Order of two Bloch levels at Γ in an orthorhombic lattice with space group Pnma

A particle in the infinite continuum has H = −∇² + V, with

V = 2.5 C₁ − 1.5 C₂ + 2.5 C₃
C₁ = cos x cos z
C₂ = sin y sin z
C₃ = sin x sin y cos z

The coordinates are the phases bᵢ·r of the cell's reciprocal basis, so ∇² = ∂x² + 1.5∂y² + 2∂z², with energies in units of ħ²b₁²/2m. Reciprocal vectors G = (h, j, l) have integer entries, and |G|² = h² + 1.5j² + 2l².

At Bloch vector k = (0, 0, 0), sector A is even under (x, y, z) → (x, −y + π, z), and odd under (−x + π, y + π, z + π) and (x + π, y, −z + π). Sector B is even under (−x + π, y + π, z + π) and (x, −y + π, z), and odd under (−x, −y, −z). Bound their lowest levels, E_A and E_B, and Δ = E_B − E_A.

Bounds are rounded outwards (lower ones down, upper ones up). Percentages, and bounds on Δ for this V, come from the printed numbers.

Term by term V ≥ −(2.5×1 + 1.5×1 + 2.5×1) = −6.5, and subdividing the cell proves V ≥ v = −3.85.

Sector A has symmetrized waves of kinetic energy 1, 2, 2.5, …, of which nine are needed.

function | kinetic energy t | mean square
f₁ = cos x | 1 | 1/2
f₂ = cos z | 2 | 1/2
f₃ = sin x sin y | 2.5 | 1/4
f₄ = cos x sin y sin z | 4.5 | 1/8
f₅ = cos 2x cos z | 6 | 1/4
f₆ = sin 2x sin y cos z | 7.5 | 1/8
f₇ = cos x cos 2z | 9 | 1/4
f₈ = sin y sin 2z | 9.5 | 1/4
f₉ = sin x sin y cos 2z | 10.5 | 1/8

C₁f₁ = (1/2) f₂ + (1/2) f₅
C₂f₁ = f₄
C₃f₁ = (1/2) f₆
Vf₁ = 1.25 f₂ − 1.5 f₄ + 1.25 f₅ + 1.25 f₆
C₁f₂ = (1/2) f₁ + (1/2) f₇
C₂f₂ = (1/2) f₈
C₃f₂ = (1/2) f₃ + (1/2) f₉
Vf₂ = 1.25 f₁ + 1.25 f₃ + 1.25 f₇ − 0.75 f₈ + 1.25 f₉

So f₁ has energy θ = 1, and squared couplings (after normalization) w₂ = 1.25² = 1.5625, w₄ = 1.5²/4 = 0.5625, w₅ = 1.25²/2 = 0.78125 and w₆ = 1.25²/4 = 0.390625. Orthogonal to f₁ and f₂, H ≥ t + v ≥ 2.5 − 3.85 = −1.35. So E = −1.64 is a lower bound if the Schur complement of H − E on f₁ and f₂ is nonnegative. Each other function lowers that by at most the product of its couplings over t + v − E, which leaves 1/2 × [[a, b], [b, c]], with
a = 2.64 − 0.5625/2.29 − 0.78125/3.79 − 0.390625/5.29 ≥ 2.114
c = 3.64 − 0.78125/0.29 − 0.78125/6.79 − 0.28125/7.29 − 0.390625/8.29 ≥ 0.745
b = 1.25
As a > 0 and ac ≥ b², E_A ≥ −1.64. From above, f₁ + u f₂ has energy (1 + 2.5 u + 2 u²)/(1 + u²), and u = −0.68 gives E_A ≤ 0.16.

Sector B starts at t = 1, 2.5, 3, …, of which twelve are needed.

function | t | mean square
g₁ = sin x | 1 | 1/2
g₂ = cos x sin y | 2.5 | 1/4
g₃ = sin y cos z | 3.5 | 1/4
g₄ = sin x sin y sin z | 4.5 | 1/8
g₅ = sin 2x cos z | 6 | 1/4
g₆ = sin x cos 2y | 7 | 1/4
g₇ = cos 2x sin y cos z | 7.5 | 1/8
g₈ = sin 2z | 8 | 1/2
g₉ = sin x cos 2z | 9 | 1/4
g₁₀ = cos x sin y cos 2z | 10.5 | 1/8
g₁₁ = cos 2y sin 2z | 14 | 1/4
g₁₂ = sin x cos 2y cos 2z | 15 | 1/8

C₁g₁ = (1/2) g₅
C₂g₁ = g₄
C₃g₁ = (1/2) g₃ − (1/2) g₇
Vg₁ = 1.25 g₃ − 1.5 g₄ + 1.25 g₅ − 1.25 g₇
C₁g₃ = (1/2) g₂ + (1/2) g₁₀
C₂g₃ = (1/4) g₈ − (1/4) g₁₁
C₃g₃ = (1/4) g₁ − (1/4) g₆ + (1/4) g₉ − (1/4) g₁₂
Vg₃ = 0.625 g₁ + 1.25 g₂ − 0.625 g₆ − 0.375 g₈ + 0.625 g₉ + 1.25 g₁₀ + 0.375 g₁₁ − 0.625 g₁₂

Here θ = 1, and w₃ = 1.25²/2 = 0.78125, w₄ = 1.5²/4 = 0.5625, w₅ = 1.25²/2 = 0.78125 and w₇ = 1.25²/4 = 0.390625. Keeping g₁ and g₃, with E = −1.7 below 2.5 − 3.85:
a = 2.7 − 0.5625/2.35 − 0.78125/3.85 − 0.390625/5.35 ≥ 2.184
c = 2.6 − 0.78125/0.35 − 0.1953125/4.85 − 0.140625/5.85 − 0.1953125/6.85 − 0.390625/8.35 − 0.0703125/11.85 − (25/256)/12.85 ≥ 0.214
b = 0.625
As a > 0 and ac ≥ b², E_B ≥ −1.7. From above, g₁ + u g₃ has energy (1 + 1.25 u + 1.75 u²)/(1 + 0.5 u²), and u = −0.45 gives E_B ≤ 0.72.

So far −1.86 ≤ Δ ≤ 2.36, which leaves the order open. Now let P project on a sector's n functions of least kinetic energy, listed above or not. Ritz's upper bound ignores the rest. Schur's lower bound keeps the couplings to them, but lowers V to −3.85 among them. Aronszajn's lowers W = V + 3.85 ≥ 0 to WP(PWP)⁻¹PW, and also bounds the second level, which Temple's inequality needs.

sector | n | Ritz (upper) | Schur | Aronszajn | Temple | (upper − best lower)/splitting | time
A | 1 | 1.00 | −2.38 | −1.98 | no bound | 622% | 4 ms
A | 3 | 0.05 | −1.06 | −0.89 | no bound | 196% | 4 ms
A | 7 | −0.09 | −0.32 | −0.29 | −0.80 | 42% | 4 ms
A | 16 | −0.2204 | −0.2272 | −0.2268 | −0.2649 | 1.3% | 5 ms
A | 36 | −0.22521 | −0.22545 | −0.22545 | −0.22815 | 0.050% | 7 ms
A | 80 | −0.22541679 | −0.22541751 | −0.22541750 | −0.22543336 | 0.00015% | 15 ms
B | 1 | 1.00 | −1.36 | −1.36 | no bound | 493% | 4 ms
B | 3 | 1.00 | −1.30 | −0.76 | no bound | 368% | 4 ms
B | 7 | 0.33 | 0.19 | 0.21 | −0.42 | 25% | 4 ms
B | 17 | 0.265 | 0.249 | 0.250 | 0.119 | 3.1% | 5 ms
B | 38 | 0.253416 | 0.253321 | 0.253324 | 0.251463 | 0.019% | 8 ms
B | 84 | 0.25333456 | 0.25333430 | 0.25333431 | 0.25332608 | 5.2×10⁻⁵% | 17 ms

Hence 0.47875110 ≤ Δ ≤ 0.47875206, and A is lower. Among all the levels at this k (uncertified), E_A is band 2 and E_B is band 3.

First-order perturbation theory gives Δ = 0, missing the splitting. Second order gives 1 − 1.5625/1 − 0.5625/3.5 − 0.78125/5 − 0.390625/6.5 ≈ −0.940 for A, which is provably too low, by about 149% of |Δ|. For B it gives 1 − 0.78125/2.5 − 0.5625/3.5 − 0.78125/5 − 0.390625/6.5 ≈ 0.310, which is provably too high, by about 12% of |Δ|.

With λV in place of V, the two unrounded second-order sums predict Δ ≈ 1.25 λ².

λ | predicted | certified Δ
−1 | 1.25 | [0.478, 0.479]
0.25 | 0.0781 | [0.0707, 0.0708]
0.5 | 0.313 | [0.223, 0.224]
1 | 1.25 | [0.478, 0.479]
2 | 5.00 | [0.513, 0.514]
4 | 20.0 | [0.294, 0.295]